A particle in a polyomino of 20 squares

A B · · · ·
C D E F · ·
G H I J · ·
K L M N O P
Q R S T · ·

A to T are unit squares. Bound the lowest eigenvalue λ of the continuum −∇² in the lettered region, with ψ = 0 on its walls. Is the five-point finite-difference eigenvalue a bound here?

Bounds are rounded outwards (lower ones down, upper ones up). Gaps and percentages come from the printed bounds.

Enlarging the region lowers λ, so the enclosing 6×5 box gives λ ≥ π²(1/36 + 1/25) ≥ 0.6689. Rounding it into a disc of the same area 20 also lowers it (Faber–Krahn), so λ ≥ 2.4048²π/20 ≥ 0.9084. Along a wall-to-wall chord of length ℓ, the kinetic energy is at least π²/ℓ² per unit probability. Summed over the axis-parallel chords through a point, 1/ℓ² is 1/36 + 1/25 = 61/900 in K and L; 1/36 + 1/16 = 13/144 in M and N; 1/25 + 1/16 = 41/400 in C, D, G, H, Q and R; 1/16 + 1/16 = 1/8 in E, F, I, J, S and T; 1/25 + 1/4 = 29/100 in A and B; 1/36 + 1 = 37/36 in O and P. So λ ≥ 61π²/900 ≥ 0.6689.

The inscribed 4×4 rectangle CDEFGHIJKLMNQRST gives λ ≤ π²/8 ≤ 1.234. A better trial state mixes the normalized ground states of three rectangles, each extended by zero: u₁ on CDEFGHIJKLMNQRST (4×4, level 1.234), u₂ on ABCDGHKLQR (2×5, level 2.863) and u₃ on KLMNOP (6×1, level 10.15). Where they overlap, (∫uᵢuⱼ, ∫∇uᵢ·∇uⱼ) is (0.558, 0.565) for u₁u₂; (0.469, 0.419) for u₁u₃; (0.163, 0.110) for u₂u₃. These are rounded to the safe side, and ψ = 50u₁ + 4u₂ + u₃ has ∫ψ² ≥ 2788.404 and ∫|∇ψ|² ≤ 3409.738, so λ ≤ 1.223.

Hersch's method gives each shared edge its own number p, and adds p∫ψ² over that edge to the energy on one side and −p∫ψ² on the other, which changes nothing in total. Each square then separates into intervals with these Robin coefficients at their ends (∞ at walls), and λ is at least the lowest square's level. The table gives each interval's two coefficients and its ground state, with rounded constants and coordinates measured within the square, and adds up the exact levels, each rounded down.

square | x ends: ground state | y ends: ground state | level ≥
A | (∞, −0.63): sin(1.02x) | (−0.96, ∞): sin(0.345(1−y)) | 1.031 + 0.119 = 1.150
B | (0.63, ∞): sin(1.89(1−x)) | (−1.7, ∞): sinh(1.55(1−y)) | 3.580 − 2.418 = 1.162
C | (∞, −0.65): sin(0.990x) | (−0.39, 0.96): sin(0.405(1−y) + 0.40) | 0.979 + 0.164 = 1.143
D | (0.65, 0.35): cos(0.952x − 0.60) | (−0.51, 1.7): sin(0.480(1−y) + 0.28) | 0.905 + 0.230 = 1.135
E | (−0.35, 0.82): sin(0.397(1−x) + 0.45) | (−0.65, ∞): sin(0.990(1−y)) | 0.157 + 0.979 = 1.136
F | (−0.82, ∞): sin(0.722(1−x)) | (−0.78, ∞): sin(0.795(1−y)) | 0.520 + 0.631 = 1.151
G | (∞, −0.75): sin(0.845x) | (0.08, 0.39): cos(0.657y − 0.12) | 0.713 + 0.431 = 1.144
H | (0.75, 0.03): cos(0.794x − 0.76) | (0.06, 0.51): cos(0.708y − 0.084) | 0.631 + 0.501 = 1.132
I | (−0.03, 0.73): cos(0.739x + 0.041) | (0.05, 0.65): cos(0.768y − 0.065) | 0.545 + 0.589 = 1.134
J | (−0.73, ∞): sin(0.876(1−x)) | (−0.19, 0.78): cos(0.606y + 0.30) | 0.767 + 0.367 = 1.134
K | (∞, −0.79): sin(0.777x) | (0.81, −0.08): cos(0.729y − 0.84) | 0.604 + 0.531 = 1.135
L | (0.79, −0.03): cos(0.763x − 0.80) | (0.8, −0.06): cos(0.742y − 0.82) | 0.582 + 0.550 = 1.132
M | (0.03, 0.67): cos(0.761x − 0.039) | (0.79, −0.05): cos(0.747y − 0.81) | 0.579 + 0.557 = 1.136
N | (−0.67, 2.95): sin(0.414(1−x) + 0.14) | (0.99, 0.19): cos(0.981y − 0.79) | 0.171 + 0.962 = 1.133
O | (−2.95, 2.97): sinh(2.95(1−x) + 2.8) | (∞, ∞): sin(πy) | −8.703 + 9.869 = 1.166
P | (−2.97, ∞): sinh(2.95(1−x)) | (∞, ∞): sin(πy) | −8.726 + 9.869 = 1.143
Q | (∞, −0.79): sin(0.777x) | (∞, −0.81): sin(0.741y) | 0.604 + 0.548 = 1.152
R | (0.79, −0.03): cos(0.763x − 0.80) | (∞, −0.8): sin(0.759y) | 0.582 + 0.576 = 1.158
S | (0.03, 0.6): cos(0.729x − 0.041) | (∞, −0.79): sin(0.777y) | 0.532 + 0.604 = 1.136
T | (−0.6, ∞): sin(1.05(1−x)) | (∞, −0.99): sin(0.173y) | 1.108 + 0.029 = 1.137

Hence λ ≥ 1.132, set by H and L. Subdividing tightens this. Each row below uses the optimal p on its grid for the lower bound, and Rayleigh–Ritz with piecewise biquadratic functions for the upper one. Graded parts grow as 1:3:5:… from both ends.

parts per side | numbers p | functions | lower | upper | gap/upper | time
1 | 29 | 59 | 1.136 | 1.167 | 2.7% | 10 ms
2 equal | 138 | 277 | 1.146 | 1.164 | 1.5% | 30 ms
4 equal | 596 | 1193 | 1.1543 | 1.1621 | 0.67% | 80 ms
8 equal | 2472 | 4945 | 1.1581 | 1.1616 | 0.30% | 0.3 s
8 graded | 2472 | 4945 | 1.1595 | 1.1613 | 0.15% | 0.3 s
16 graded | 10064 | 20129 | 1.16070 | 1.16120 | 0.043% | 1.9 s

The certificate's 1.132 closes 88% of the gap between Faber–Krahn's 0.9084 and the upper bound 1.16120.

On a box, the five-point Laplacian always underestimates λ. On this region it gives, in floating point:

spacing | inner points | eigenvalue | verdict
1/2 | 59 | 1.16764 | too high
1/3 | 148 | 1.16773 | too high
1/4 | 277 | 1.16665 | too high
1/6 | 655 | 1.16499 | too high
1/8 | 1193 | 1.16400 | too high
1/12 | 2749 | 1.16297 | too high
1/16 | 4945 | 1.16246 | too high
1/24 | 11257 | 1.16196 | too high

So it is not a lower bound here.